A one-dimensional complex A₃B with contact forces

The real line holds three bosons A of mass 9 and charge −1 and one particle B of mass 2 and charge 2. H = Σpᵢ²/2mᵢ + Σgᵢⱼδ(xᵢ − xⱼ) over six pairs (ħ = 1), with the charges' products g(AA) = 1 and g(AB) = −2. Is A₃B stable, and where is the bottom E of its spectrum?

Decimal bounds are rounded outwards (lower ones down, upper ones up). Percentages come from the printed bounds.

A pair of reduced mass μ has the cusp exp(−κ|x|), with κ = −μg: κ(AA) = −1 × 9/2 = −9/2 and κ(AB) = 2 × 18/11 = 36/11. So AB is bound at −½ × 36/11 × 2 = −36/11.

Hall–Post: the internal kinetic energy is the sum of the pairs' relative ones with weights (mᵢ + mⱼ)/29, and each weight divides that pair's energy. Dropping the AA repulsion leaves E ≥ −3 × (36/11)/(11/29) = −3132/121 ≥ −25.8843.

Barta: E is at least the least Hψ/ψ of any positive ψ. The product ψ of the six cusps cancels every δ, and decays in each gap at the rate a = Σκ of the pairs spanning it. With vᵢ = −∂ᵢ ln ψ/mᵢ, the two orderings up to reflection have
ordering | a | v | Hψ/ψ = −Σ½mv²
AAAB | −63/11, −27/11, 108/11 | 7/11, −4/11, −15/11, 54/11 | −441/242 − 72/121 − 2025/242 − 2916/121 = −4221/121
AABA | −63/11, −27/11, −63/11 | 7/11, −4/11, 18/11, −7/11 | −441/242 − 72/121 − 324/121 − 441/242 = −837/121
The least value, in AAAB, proves E ≥ −4221/121 ≥ −34.8843. The rate between A and A₂B is −63/11, so ψ is not normalizable and is no trial state.

The v need not be a gradient. Squaring ∂ᵢ + mᵢvᵢ proves E ≥ −max Σ½mv² whenever the separation speeds of two neighbours, before and after their exchange, add up to at least −2g: −2 for AA and 4 for AB. The optimum rounds to this, with v reversed and negated in mirror images.
ordering | v | Σ½mv²
AAAB | 0, 0, −0.69, 3.1 | 11.75245
AABA | −0.13, −1.13, 0.87, 1.08 | 11.8278
In AAAB, for instance, AA has 2 × 0 = 0, AA has 2 × (−0.69) = −1.38 and AB has 3.79 + 0.21 = 4 with AABA. Hence E ≥ −11.8278.

For an upper bound, let the rate in a gap depend freely on the two groups that it separates: a = 2.4 for A–A₂B, 7.1 for B–A₃ and 5.1 for A₂–AB.
ordering | probability | v | Σ½mv² | contacts Σga
AAAB | 0.2526 | −4/15, −0.3, −2/9, 3.55 | 13.55 | 2.4 + 5.1 − 14.2 = −6.7
AABA | 0.7474 | −4/15, −0.3, 1.35, 4/15 | 2.868 | 2.4 − 10.2 − 4.8 = −12.6
The unrounded entries give E ≤ −5.5433, and sums of 3, 8 and 24 such functions, with identical particles told apart and then symmetrized, give −6.4893, −6.7412 and −6.8307 (0.79 s).

Against E ≤ −6.8307, relative gaps are 279% for Hall–Post, 411% for Barta and 72% for the unrounded v, whose bound is −11.7819 (4 ms). Dropping the AA repulsion lowers that to −14.408.

The same bound on the fragments gives thresholds of at least −7.7282 for A + A₂B, −36/11 for A₂ + AB and 0 for B + A₃. The upper bound is not below the value for A + A₂B, so stability is left open.